Delsarte–Yudin and Cohn–Woo three-point bounds for 29 axes on ℝP⁷ with the Gaussian core exp(−2r²)

N = 29 undirected axes in ℝ⁸ act as classical particles. Two at an angle θ have the distance r = sin θ. The energy E sums exp(−2r²) over all 406 pairs, and E₀ is its minimum.

Bounds are rounded outwards (lower ones down, upper ones up). The percentages that pairs and triples leave or close come from the printed bounds.

With t = cos²θ, a pair has f(t) = exp(2t − 2). The zonal polynomials of ℝP⁷ are P₁ = (8t − 1)/7, P₂ = (40t² − 20t + 1)/21, P₃ = (896t³ − 840t² + 180t − 5)/231, P₄ = (3840t⁴ − 5376t³ + 2240t² − 280t + 5)/429, … By the addition theorem, each structure factor S_k = 1 + (2/29) Σ_pairs P_k(t) is a sum of squares. For h = Σ c_k P_k,
E = 420.5 c₀ − 14.5 h(1) + Σ_pairs (f − h) + 14.5 Σ_(k≥1) c_k S_k,
so E₀ ≥ 420.5 c₀ − 14.5 h(1) if h ≤ f and c₁, c₂, … ≥ 0.

Where should h touch f? The uniform moments are ⟨t^j⟩ = 1/8, 3/80, … If S₁ to S_m vanished, a particle's 28 partners would have Σ t^j = 29⟨t^j⟩ − 1 = 21/8, 7/80, … up to j = m. Rule m, the Gauss or Radau quadrature for these sums, puts w partners at each root t of a polynomial. As f's derivatives are nonnegative, its Hermite interpolant there is an h ≤ f. Each has c_k ≥ 0, and proves E₀ ≥ 14.5 Σ w f. The last column is the rule's own 1 + Σ w P_(m+1)(t), which no real configuration can make negative. All entries are calculated from the unrounded t and w.
m | polynomial | t (w) | f(t) | lower bound | S_(m+1)
1 | 32t − 3 | 3/32 (28) | 0.1632 | 66.277 | 0.30
At m = 2 the rule needs w = −51 at t = 0. Rule 1 has S₃ = 1.6, S₄ = 0.63, S₅ = 1.2, S₆ = 0.98, S₇ = 0.95, and nothing negative up to k = 12, so by duality those degrees add nothing.

The tangent at t = 0.1 is, to 5 decimals,
h = 0.1653 + 0.3306(t − 0.1)
= 0.13224 + 0.3306t
= 0.17356 + 0.28927 P₁.
Here f − h = (t − 0.1)² f⁽²⁾(ξ)/2 ≥ 0, h(1) = 0.4628 and E₀ ≥ 66.27.

Rule 1 needs equiangular axes with Σ_z (x·z)(z·y) = (29/8) x·y. Among the 27 triangles on a pair, positive minus negative products of cosines would number (13/8)/√t = 5.3072, so 16.1536 would be positive, which isn't an integer. About one particle, each of its partners would see others at azimuthal cosines 0.234 (×16.154), −0.441 (×10.846), so (from the unrounded values) their structure factors on S⁶ would start 0, 0, 0.41, 0.26, 1.84, 1.56.

For three distinct particles x, y, z let u = x·y, v = x·z, p = y·z − uv and q = (1 − u²)(1 − v²). The zonal polynomials of the azimuths about x become Q₀ = 1, Q₁ = p, Q₂ = (7p² − q)/6, Q₃ = (3p³ − pq)/2, Q₄ = (33p⁴ − 18p²q + q²)/16, Q₅ = (143p⁵ − 110p³q + 15pq²)/48, … Averaged over triples, for i, j of the parity of k, M_k[i, j] = 27⟨u^i v^j Q_k⟩ + ⟨u^(i+j) (1 − u²)^k⟩ is positive semidefinite, by the same addition theorem, and the Gram determinant requires q ≥ p². A semidefinite program adds this up to total degree D, and interval arithmetic verifies its bound (D = 20 lost precision and is left out).
D | moments | nearest shells t (w) with w > 0.06, uncertified | lower bound | seconds
8 | 14 | 0.09 (28) | no gain | 0.1
12 | 33 | 0.09 (28) | no gain | 0.2
16 | 63 | 0.09 (28) | no gain | 0.4

The best of 1000 numerical descents has, numerically, 5 kinds of site (12 + 6 + 6 + 4 + 1), with t from 0 to 0.213. Its verified energy gives 66.277 ≤ E₀ ≤ 66.434. Random positions average 74.315, so the correlation energy (the amount that the upper bound saves) is 7.881. Pairs alone leave 2.0% of the correlation energy. Triples close 0% of that at D = 8, 0% at D = 12 and 0% at D = 16, leaving 2.0%.